Temple's bound for He₄H₅¹²⁺ as a centred tetrahedron with a larger concentric inverted tetrahedron

Nucleus 1 (charge 1) is at the origin; nuclei 2–5 (charge 2) are 1.2 from the origin along (1,1,1), (1,−1,−1), (−1,1,−1) and (−1,−1,1); nuclei 6–9 (charge 1) are 1.8 from the origin along (−1,−1,−1), (−1,1,1), (1,−1,1) and (1,1,−1). They are held fixed. An electron in ℝ³, at distances r₁, …, r₉ from them, has H = −½Δ − 1/r₁ − 2/r₂ − 2/r₃ − 2/r₄ − 2/r₅ − 1/r₆ − 1/r₇ − 1/r₈ − 1/r₉ in atomic units. We enclose its ground energy E from a trial function's mean ⟨H⟩ and variance σ².

Bounds are rounded outwards (lower ones down, upper ones up), and gaps come from the printed numbers. Each basis's ⟨H⟩ and Eckart's numerator are rounded up, and ρ and Eckart's denominator down.

The point group Td makes the sites within {2–5} and {6–9} equivalent. The distances, which the sums use unrounded, are
site | to 1 | to 2–5 | to 6–9 | others' charge/distance, summed | ⟨H⟩ in its 1s orbital
1 | – | 1.2 (×4) | 1.8 (×4) | 8.89 | −7.89
2 | 1.2 | 1.96 (×3) | 1.8 (×3), 3 | 5.90 | −7.86
6 | 1.8 | 1.8 (×3), 3 | 2.94 (×3) | 5.58 | −5.76

The ground state has no node, so the group leaves it unchanged, and all trial functions below are invariant too. If ρ is at most the next level of that symmetry, then ⟨(H−E)(H−ρ)⟩ ≥ 0, so E ≥ ⟨H⟩ − σ²/(ρ − ⟨H⟩) once ⟨H⟩ < ρ. Birman–Schwinger with N Sturmian shells on each of the 9 sites and a bounded tail certifies these floors under the first three such levels:
N | lowest | second | third | time
2 | −16.1 | −12.7 | −12.5 | 20 ms
4 | −9.69 | −7.84 | −6.47 | 20 ms
6 | −9.22 | −6.50 | −5.63 | 20 ms
8 | −9.16 | −6.32 | −5.41 | 40 ms
12 | −9.14 | −6.26 | −5.33 | 0.2 s
20 | −9.128 | −6.244 | −5.299 | 2.9 s
So take ρ = −6.25.

As a first trial function u, add up
3e^(−0.3r₁²) + 10e^(−1.5r₁²) + 2e^(−10r₁²);
−e^(−0.3rᵢ²) + 3e^(−1.5rᵢ²) + 4e^(−10rᵢ²) for i = 2–5.
With T = −½Δ and V = T − H, normalized u has ⟨T⟩ = 1.91, ⟨V⟩ = 10.86, ‖Tu‖² = 11.16, 2⟨Tu,Vu⟩ = 54.01 and ⟨V²⟩ = 126.49. So ⟨H⟩ is in [−8.95, −8.94] and σ² = ‖Hu‖² − ⟨H⟩² ≈ 11.16 − 54.01 + 126.49 − 80.08, from unrounded integrals, is at most 3.56, which gives E ≥ −8.95 − 3.56/2.69 ≥ −10.3.

Now give each site Gaussians with exponents 0.08×2.5ʲ, j = 0–31 for s, 1–10 for p, 1–6 for d and 2–4 for f, and keep their combinations of that symmetry; the interval integrals take 17 s. Temple uses the Ritz vector, and Lehmann's bound is Temple's maximized over the basis, which grows in j or in angular momentum, whichever gives the smaller σ². The split is the percentage of σ² within 0.06 of a site, from 0.06 to 0.6, and beyond 0.6 (uncertified).
basis | size | ⟨H⟩ | σ² ≤ | split | Temple | Lehmann | its gap/(−E)
s, j≤3 | 12 | −8.995 | 2.67 | 35/55/10 | −9.97 | −9.71 | 7.8%
s, j≤6 | 21 | −9.115 | 1.77 | 80/18/2 | −9.74 | −9.46 | 3.8%
s, j≤10 | 33 | −9.118 | 0.449 | 73/20/7 | −9.28 | −9.25 | 1.4%
s, j≤15 | 48 | −9.1184 | 0.161 | 25/55/20 | −9.175 | −9.164 | 0.50%
sp, j≤15 | 68 | −9.1251 | 0.0435 | 81/13/6 | −9.141 | −9.139 | 0.15%
sp, j≤20 | 83 | −9.12517 | 0.0118 | 32/47/21 | −9.1293 | −9.1287 | 0.039%
spd, j≤20 | 95 | −9.12548 | 0.00438 | 81/12/7 | −9.1271 | −9.1270 | 0.017%
spd, j≤25 | 110 | −9.125482 | 0.00125 | 32/44/24 | −9.12592 | −9.12587 | 0.0043%
spdf, j≤25 | 125 | −9.125505 | 0.000466 | 81/13/6 | −9.12567 | −9.12566 | 0.0017%
spdf, j≤31 | 143 | −9.1255059 | 0.000129 | 31/46/23 | −9.125551 | −9.125543 | 0.00041%
In the last row Temple's bound is 0.000129/2.88 ≈ 4.5×10⁻⁵ under ⟨H⟩, and beats the Sturmian floor −9.128.

Raising the top exponent from 20 to 763 divides σ² by 3.9 and lifts Temple's bound by 0.46, while the unrounded ⟨H⟩ moves by 0.003. A missing cusp costs variance in proportion to (charge × ψ)² at the site. The best ψ has |ψ| = 0.82 at {1}, |ψ| = 0.54 at {2–5} and |ψ| = 0.054 at {6–9}, which, counting every site, predicts shares of 13%, 87% and <1%; within 0.06 of the sites, the row sp, j≤15 has 13%, 87% and <1%. In the row s, j≤6, Lehmann's vector cuts Temple's error, measured from −9.1255059, 1.8-fold although only 88% of it is the wanted state; 10% is the last row's second Ritz state, at −6.24.

Leaving out some of the 143 functions moves the two unrounded bounds as follows:
left out | ⟨H⟩ rises by | Lehmann falls by
j>10 | 1.6×10⁻⁵ | 0.061
exponents up to 0.2 | 1.6×10⁻⁷ | 1.3×10⁻⁶
p | 0.0020 | 0.0070
d | 6.3×10⁻⁵ | 0.00057
f | 2.4×10⁻⁵ | 0.00020
those on {1} | 0.013 | 0.0081
those on {2–5} | 0.062 | 0.091
those on {6–9} | 0.00051 | 0.0014

The second level's floor from N = 2, −12.7, is under E itself and can't serve as ρ. With ρ = −7.84 from N = 4, Temple's last gap would be 0.00010 in place of 4.5×10⁻⁵. Ignoring symmetry, ρ couldn't exceed the first excited level, about −7.76 (uncertified), which would widen the gap at least 2.1-fold. Lehmann's method with two levels under ρ = −5.3 gives E ≥ −9.125534. Its floor for the second level of this symmetry, with the second Ritz value, puts that level in [−6.23935, −6.23900], which is [2.88615, 2.88654] above E. By Eckart's inequality, at most (⟨H⟩ − E)/(ρ − E) ≤ 2.9×10⁻⁵/2.87 ≤ 1.1×10⁻⁵ of the last Ritz vector's squared norm lies outside the true state. Altogether −9.125534 ≤ E ≤ −9.1255059.